Ground-state bootstrap of an anharmonic well in a magnetic field

A spinless particle of unit mass and charge moves in ℝ³, with ħ = 1, in a uniform field B = 1 along z. H = ½(p − A)² + V, with A = ½B(−y, x, 0) and
  V = x² + 2y² + 0.25y⁴ + 2z² + 0.5x²y² − xz.
Bound the ground energy E₀ on both sides.

Bounds, including those on V and trial energies, are rounded outwards (lower ones down, upper ones up). Widths, growth factors and percentages come from the printed numbers, and keep two significant digits.

Expanded,
  H = 0.5p_x² + 0.5p_y² + 0.5p_z² − 0.5xp_y + 0.5yp_x + 0.5x²y² + 0.25y⁴ + 1.125x² − xz + 2.125y² + 2z².
Means are averaged over the symmetries y → −y with complex conjugation; (x, y, z) → (−x, −y, −z). The equations of motion are
  i[H, x] = p_x + 0.5y
  i[H, y] = p_y − 0.5x
  i[H, z] = p_z
  i[H, p_x] = 0.5p_y − xy² − 2.25x + z
  i[H, p_y] = −0.5p_x − x²y − y³ − 4.25y
  i[H, p_z] = x − 4z
and stationarity gives
  O = xy: ⟨xp_y⟩ + ⟨yp_x⟩ − 0.5⟨x²⟩ + 0.5⟨y²⟩ = 0
  O = xp_x: ⟨p_x²⟩ + 0.5⟨xp_y⟩ + 0.5⟨yp_x⟩ − ⟨x²y²⟩ − 2.25⟨x²⟩ + ⟨xz⟩ = 0
  O = yp_y: ⟨p_y²⟩ − 0.5⟨xp_y⟩ − 0.5⟨yp_x⟩ − ⟨x²y²⟩ − ⟨y⁴⟩ − 4.25⟨y²⟩ = 0
  O = zp_z: ⟨p_z²⟩ + ⟨xz⟩ − 4⟨z²⟩ = 0
No operator lowers the ground energy, so ⟨O†[H, O]⟩ ≥ 0:
  O = x − iy: −⟨xp_y⟩ + ⟨yp_x⟩ + 0.5⟨x²⟩ + 0.5⟨y²⟩ + 1 ≥ 0
  O = p_x + ip_y: −0.5⟨p_x²⟩ − 0.5⟨p_y²⟩ − ⟨x²yp_x⟩ + ⟨xy²p_y⟩ − ⟨y³p_x⟩ + 2.25⟨xp_y⟩ − 4.25⟨yp_x⟩ − ⟨zp_y⟩ + 0.5⟨x²⟩ + 2⟨y²⟩ + 3.25 ≥ 0
  O = p_x − ip_y: 0.5⟨p_x²⟩ + 0.5⟨p_y²⟩ + ⟨x²yp_x⟩ − ⟨xy²p_y⟩ + ⟨y³p_x⟩ − 2.25⟨xp_y⟩ + 4.25⟨yp_x⟩ + ⟨zp_y⟩ + 0.5⟨x²⟩ + 2⟨y²⟩ + 3.25 ≥ 0
  O = p_x − ix: −⟨p_x²⟩ + 0.5⟨xp_y⟩ − 0.5⟨yp_x⟩ − ⟨x²y²⟩ − 2.25⟨x²⟩ + ⟨xz⟩ + 0.5⟨y²⟩ + 1.625 ≥ 0
  O = p_z − iz: −⟨p_z²⟩ + ⟨xz⟩ − 4⟨z²⟩ + 2.5 ≥ 0
Products of x and p are Weyl-ordered.

The lowest Landau level and V ≥ −0.001, which a sum of squares proves, give E₀ ≥ 0.499. With mixed moments, H equals 2.75 + 0.5x²y² + Σ v†Gv, where the positive pivots of G's Gaussian elimination show that it is a sum of squares:
  v = (y², 1), G = [0.25, −0.0585; −0.0585, 0.0268], pivots ≈ 0.25, 0.013
    v†Gv = 0.25y⁴ − 0.117y² + 0.0268
  v = (ip_z, p_y, ip_x, z, iy, x), G = [0.5, −0.0101, 0, 0.9883, 0, −0.1478; −0.0101, 0.5, −0.1404, 0, −1.056, −0.25; 0, −0.1404, 0.5, −0.1428, 0.25, 0.7325; 0.9883, 0, −0.1428, 2, −0.0285, −0.5; 0, −1.056, 0.25, −0.0285, 2.242, 0.4676; −0.1478, −0.25, 0.7325, −0.5, 0.4676, 1.125], pivots ≈ 0.50, 0.50, 0.46, 0.0049, 0.0061, 0.0032
    v†Gv = 0.5p_x² + 0.5p_y² + 0.5p_z² − 0.5xp_y + 0.5yp_x + 1.125x² − xz + 2.242y² + 2z² − 2.7768
So E₀ ≥ 2.75.

By themselves, squares O†O with O above weight 2 add nothing, since their leading terms can't cancel. They count in the rows that impose both ⟨O†O⟩ ≥ 0 and ⟨O†[H, O]⟩ ≥ 0. The weights are 1 for x and y and 2 for z and each momentum. The table has the least and greatest ⟨H⟩ that the constraints allow, for all O up to a weight, from exactly checked semidefinite duals. The width between them is relative to E₀ − min V ≈ 2.83.

constraints | free moments | lower | upper | width | seconds
squares only | 15 | 2.766 | none | — | 0.05
both, weight 2 | 10 | 2.766 | 2.913 | 0.052 | 0.1
both, weight 3 | 34 | 2.830114 | 2.8314 | 4.5×10⁻⁴ | 0.2
both, weight 4 | 64 | 2.83017249 | 2.83017263 | 4.9×10⁻⁸ | 2

A trial state with 24 oscillator states a mode gives E₀ ≤ 2.83017252. With constraints left out at weight 3, each bound's distance from the opposite end of the best interval, [2.83017249, 2.83017252], grows by the factor in brackets:

restriction | lower | upper
momenta appear in no product | 2.82968 (×8.4) | 2.893 (×51)
no O above weight 2 mixes variables | 2.799 (×530) | 2.865 (×28)
⟨O†[H, O]⟩ ≥ 0 only to weight 2, stationarity kept | 2.766 (×1100) | 2.913 (×67)
⟨O†O⟩ only to weight 2 | 2.8233 (×120) | 2.893 (×51)

With ⟨H⟩ at most the trial state's energy, the constraints bound other means, beside uncertified values.

mean of | certified at weight 3 | an optimum with squares only
L = xp_y − yp_x | [0.01559, 0.01568] | 0.015
x² + y² | [0.55760, 0.55776] | 0.59
x² − y² | [0.12455, 0.12470] | 0.13
(x² + y²)² | [0.6299, 0.6316] | not fixed

The trial states (x + iy)ᵐ exp(−(x² + y²)/4v − z²/1) have energies
  m = 0: 0.25/v + 1 + 3.25v + 1.25v² ≤ 2.891 at v = 0.25
  m = 1: 0.5/v + 0.5 + 6.5v + 3.75v² ≤ 4.360 at v = 0.24
At B = 0, weight 3 and a trial state put the ground energy in [2.763213, 2.763274], so the diamagnetic shift is in [0.0668984, 0.0669596]. Keeping the zero-field state adds B²⟨x² + y²⟩/8 ≈ 0.07210, which is 7.7% above the shift's upper bound. In other fields, at weight 3:

B | E₀ | ⟨xp_y − yp_x⟩
0.5 | [2.7801, 2.7815] | [0.0078, 0.0085]
1.5 | [2.9107, 2.9119] | [0.0222, 0.0229]
2 | [3.01872, 3.01959] | [0.0278, 0.0286]